Is there a gap in a weighted Fredkin chain?

Each site of an infinite chain has the states |u⟩, |d⟩, and H = Σhᵢ, where hᵢ acts on 3 consecutive sites as P₁ + 2P₂ + P₃, with orthogonal projectors on
P₁: 2|udu⟩ − 3|uud⟩
P₂: 2|dud⟩ − 3|udd⟩
P₃: |uuu⟩
Bound Δ, the infimum of the positive spectrum over all finite defects and domain walls between zero-energy states.

All bounds are rounded outwards (lower ones down, upper ones up). The percentage width comes from the printed bounds, as does the percentage after “at least”, which is rounded down.

The moves conserve the count N(d). Up to period 3, the repeating pattern on which no term acts is d.

Upper bounds. H maps a finite defect in such patterns only to other shapes and positions of it, and any positive level among these is at least Δ (z is the Bloch phase per step, tried at ±1). A search of hundreds of defects for low levels gave this example:
- …ddd u ddd… only hops, in steps of 1. On it 13H = 26 − 12z − 12z⁻¹. At z = 1 this is 2/13.

On 4 sites, h₁+h₂ splits the strings on which it acts into connected classes:
uuuu: 2
uuud uudu uduu: [[22,−6,0], [−6,13,−6], [0,−6,4]]/13, characteristic polynomial (x − 1)(169x² − 338x + 16), eigenvalues (13 − 3√17)/13, 1, (13 + 3√17)/13
uudd udud: [[27,−18], [−18,12]]/13, eigenvalues 0, 3
uddu duud dudu: [[18,0,−12], [0,9,−6], [−12,−6,12]]/13, characteristic polynomial x(169x² − 507x + 306), eigenvalues 0, (39 − 3√33)/26, (39 + 3√33)/26
uddd dudd ddud: [[18,−12,0], [−12,26,−12], [0,−12,8]]/13, eigenvalues 0, 14/13, 38/13
duuu: 1

On 5 sites, h₁+h₂+h₃ has these classes:
uuuuu: 3
uuuud uuudu uuduu uduuu: [[35,−6,0,0], [−6,26,−6,0], [0,−6,13,−6], [0,0,−6,17]]/13, characteristic polynomial (x − 2)(169x³ − 845x² + 1163x − 415), eigenvalues 0.557, 1.49, 2, 2.95
uuudd uudud uuddu uduud ududu: [[40,−18,0,0,0], [−18,21,0,−6,0], [0,0,27,0,−18], [0,−6,0,13,−6], [0,0,−18,−6,16]]/13, eigenvalues 0.0192, 0.573, 1.34, 3.14, …
uuddd ududd uddud duudd dudud: [[27,−18,0,0,0], [−18,30,−12,0,0], [0,−12,26,0,−12], [0,0,0,27,−18], [0,0,−12,−18,20]]/13, eigenvalues 0, 0.669, 2.04, 3.34, 3.96
udduu duuud duudu duduu: [[18,0,0,−12], [0,22,−6,0], [0,−6,13,−6], [−12,0,−6,12]]/13, characteristic polynomial 2197x⁴ − 10985x³ + 17368x² − 8580x + 288, eigenvalues 0.0362, 0.872, 1.88, 2.21
udddu duddu dduud ddudu: [[18,−12,0,0], [−12,26,0,−12], [0,0,9,−6], [0,−12,−6,12]]/13, characteristic polynomial x(169x³ − 845x² + 1176x − 468), eigenvalues 0, 0.704, 1.32, 2.97
udddd duddd ddudd dddud: [[18,−12,0,0], [−12,26,−12,0], [0,−12,26,−12], [0,0,−12,8]]/13, characteristic polynomial x(x − 2)(169x² − 676x + 388), eigenvalues 0, (26 − 12√2)/13, 2, (26 + 12√2)/13
duuuu: 2
dduuu: 1

Lower bounds. Let εₘ be the least nonzero level of m consecutive terms with open ends. Terms more than 2 apart commute, so their products are ≥ 0, and ‖h‖ ≤ 2. Squaring the block and adding its translates, as Knabe did, then gives Δ ≥ (mεₘ − 2² × 2)/(m − 2), which no length below makes positive. More flexibly, a semidefinite program makes Σᵢⱼhᵢhⱼ/(m − |i − j|) − γΣhᵢ/m + Y⊗1 − 1⊗Y ≥ 0 on the block, where Y acts on the excited states of m − 1 terms, within each class of strings that they connect. Over all translates Y cancels and only distant products are missing, so H² ≥ γH and Δ ≥ γ.
m | largest matrix | εₘ ≥ | in the class of | unknowns in Y | γ | seconds
3 | 5 | 0.0191 | uuudd | 15 | fails (≈ −0.83) | 0.03
4 | 9 | 0.0132 | uudddu | 60 | fails (≈ −0.21) | 0.04
5 | 14 | 0.0115 | uuddddu | 210 | 0.0333 | 0.1
6 | 28 | 0.0108 | uudddddu | 735 | 0.0839 | 0.5
7 | 48 | 0.0105 | uuddddddu | 2541 | 0.103 | 6
8 | 90 | 0.0104 | uudddddddu | – | not run | 0.07
9 | 165 | 0.0103 | uuddddddddu | – | not run | 0.2

What mattered at m = 6. Each version of that inequality is limited by a worst block state (uncertified), whose products at distance 0, 1, … add up to about the best γ, in units of its energy. With Y = 0 it has ≈0, <1, 1, 69, 9, 21% of its energy on successive terms, whereas Y forces equal shares.
version | % of its energy in the leading parts of h | products by distance | γ
Y = 0 | P₃: 45, P₁: 36, P₂: 19 | 1.187, −0.209, −1.497, 0.010, 0.001, 0.0001 | none
no products beyond distance 2 | P₂: 41, P₃: 36, P₁: 23 | 1.411, −0.369, −1.281 | none
full | P₃: 55, P₂: 30, P₁: 15 | 1.3052, −0.2949, −1.1090, 0.1094, 0.0619, 0.0114 | 0.0839

So 0.103 ≤ Δ ≤ 2/13, a width of 33% of the upper bound. The level ε₉ ≤ 0.0104, with ≈0, ≈0, <1, <1, <1, 2, 72, 7, 19% of its energy on successive terms, lies at least 89% below Δ: the ends put it inside the bulk gap.